Enclosing the natural occupation numbers of HPP⁺

HPP⁺ is linear, in the order H–P–P′ along z. It has P–H = 1.42 Å and P–P′ = 1.88 Å. Ĥ is the Coulomb Hamiltonian of 10 electrons (20 more are frozen) in 9 orbitals: 7σ² 8σ² 9σ² 3π⁴ of Hartree–Fock (RHF) in cc-pVDZ, and the 4 virtual combinations closest to the STO-3G space. Its rounded integrals define a finite-basis problem, not the continuum one. Energies are in mEh, with totals counted from E(RHF) = −681.697 Eh. The Fock levels are 7σ −1185 (53% on P), 8σ −967 (44% on P), 9σ −736 (67% on P′), 3π −627 (56% on P), 4π −138 (56% on P′), 10σ −75 and 11σ 381 (49% on P). Percentages are uncertified weights of orbitals on atoms and, below, of vectors in excitations i → a of the RHF determinant (only the largest are listed).

ψ is the lowest of 1436 ¹A₁ states (in C₂v), and n₁ ≥ … ≥ n₉ are the eigenvalues of its spin-summed one-electron density matrix. Given sharp floors L under its energy and β under the next level, bound them from the energies E and occupations of trial states φ: configuration interaction with at most a given number of unpaired electrons, the seniority. Bounds are rounded outwards. Widths are taken from the printed bounds; other table entries, intermediate steps and diagnostics use unrounded values.

As an exception, sums of occupations come from their rounded bounds. The margin (±) from Weyl's inequality is rounded up.

The second ¹A₁ level (93% 3π → 4π), rounded down, is β = 121. A verified Cholesky factorization of Ĥ − β plus a rank-one term proves that only ψ lies below it (this step needs the whole matrix, and is not timed below). A converged Temple bound gives L ≈ −114.101. By Eckart, the angle between φ and ψ has sin²θ ≤ (E − L)/(β − L). Half of any orbital's occupation is a probability, sin²α, and no measurement separates two states by more than their angle, so α moves by at most θ. By min–max this holds for each n_k.

Seniority 4 lies 1.3325 above L, so θ ≤ arcsin √(1.3325/235.101) ≈ 0.07536. Its n₆ = 0.0842 has α = 0.2066, so ψ's lies between 2 sin²(0.2066 − θ) and 2 sin²(0.2066 + θ), in [0.034, 0.155]. Its n₅ = 1.9224 has α = 1.3725, so ψ's lies between 2 sin²(1.3725 − θ) and 2 sin²(1.3725 + θ), in [1.853, 1.970]. Weyl's inequality with the trace distance gives only n₆ = 0.0842 ± 0.151, which does not even prove it positive. The last column divides by the uncertified true n₆ = 0.0855.
φ | dimension | ms to find φ | E − L | θ ≤ | true θ (uncertified) | n₅ of φ | of ψ | n₆ of φ | of ψ | width/n₆
RHF | 1 | <0.1 | 114 | 0.771 | 0.34 | 2 | [1.029, 2] | 0 | [0, 0.971] | 11
seniority 0 | 126 | 1 | 59.2 | 0.526 | 0.25 | 1.9294 | [1.140, 2] | 0.0743 | [0, 0.869] | 10
seniority 2 | 546 | 20 | 49.8 | 0.479 | 0.24 | 1.9279 | [1.229, 2] | 0.0785 | [0, 0.787] | 9.2
seniority 4 | 1066 | 140 | 1.33 | 0.0754 | 0.027 | 1.9224 | [1.853, 1.970] | 0.0842 | [0.034, 0.155] | 1.4
seniority 6 | 1366 | 350 | 0.394 | 0.0410 | 0.014 | 1.9217 | [1.886, 1.951] | 0.0850 | [0.055, 0.122] | 0.78

With seniority 6's θ ≤ 0.0410:
occupation | φ's natural orbital | in φ | α | in ψ
n₁ | 88% 7σ | 1.9893 | 1.4977 | [1.974, 1.998]
n₂ | 87% 8σ | 1.9752 | 1.4592 | [1.953, 1.991]
n₃ | 93% 9σ | 1.9587 | 1.4266 | [1.932, 1.979]
n₄, n₅ | 100% 3π | 1.9217 | 1.3716 | [1.886, 1.951]
n₆, n₇ | 100% 4π | 0.0850 | 0.2076 | [0.055, 0.122]
n₈ | 100% 10σ | 0.0481 | 0.1557 | [0.026, 0.077]
n₉ | 100% 11σ | 0.0154 | 0.0878 | [0.004, 0.033]

The weak occupations, from n₆ on, add up to [0.14, 0.36], while 10 less the others gives [0.13, 0.37]. Between 0.02 and 1.98, a common rule for choosing active orbitals, lie n₃ to n₈, and n₁, n₂ and n₉ remain undecided. Lowering L by 0.1 would widen n₆ to [0.051, 0.126], by 1 to [0.033, 0.158] and by 10 to [0, 0.326].

Varying P–P′, with new orbitals, seniority 6 gives:
P–P′ | E − L | β − L | θ ≤ | n₅ of φ | of ψ | n₆ of φ | of ψ
1.60 Å | 0.200 | 315 | 0.0252 | 1.9545 (3π) | [1.938, 1.969] | 0.0523 (4π) | [0.037, 0.070]
1.88 Å | 0.394 | 235 | 0.0410 | 1.9217 (3π) | [1.886, 1.951] | 0.0850 (4π) | [0.055, 0.122]
2.20 Å | 0.656 | 176 | 0.0612 | 1.8581 (3π) | [1.788, 1.915] | 0.1477 (4π) | [0.090, 0.218]
2.50 Å | 0.685 | 146 | 0.0686 | 1.7695 (3π) | [1.674, 1.850] | 0.2350 (4π) | [0.154, 0.331]
3.00 Å | 0.453 | 110 | 0.0644 | 1.6456 (3π) | [1.542, 1.739] | 0.3579 (4π) | [0.264, 0.462]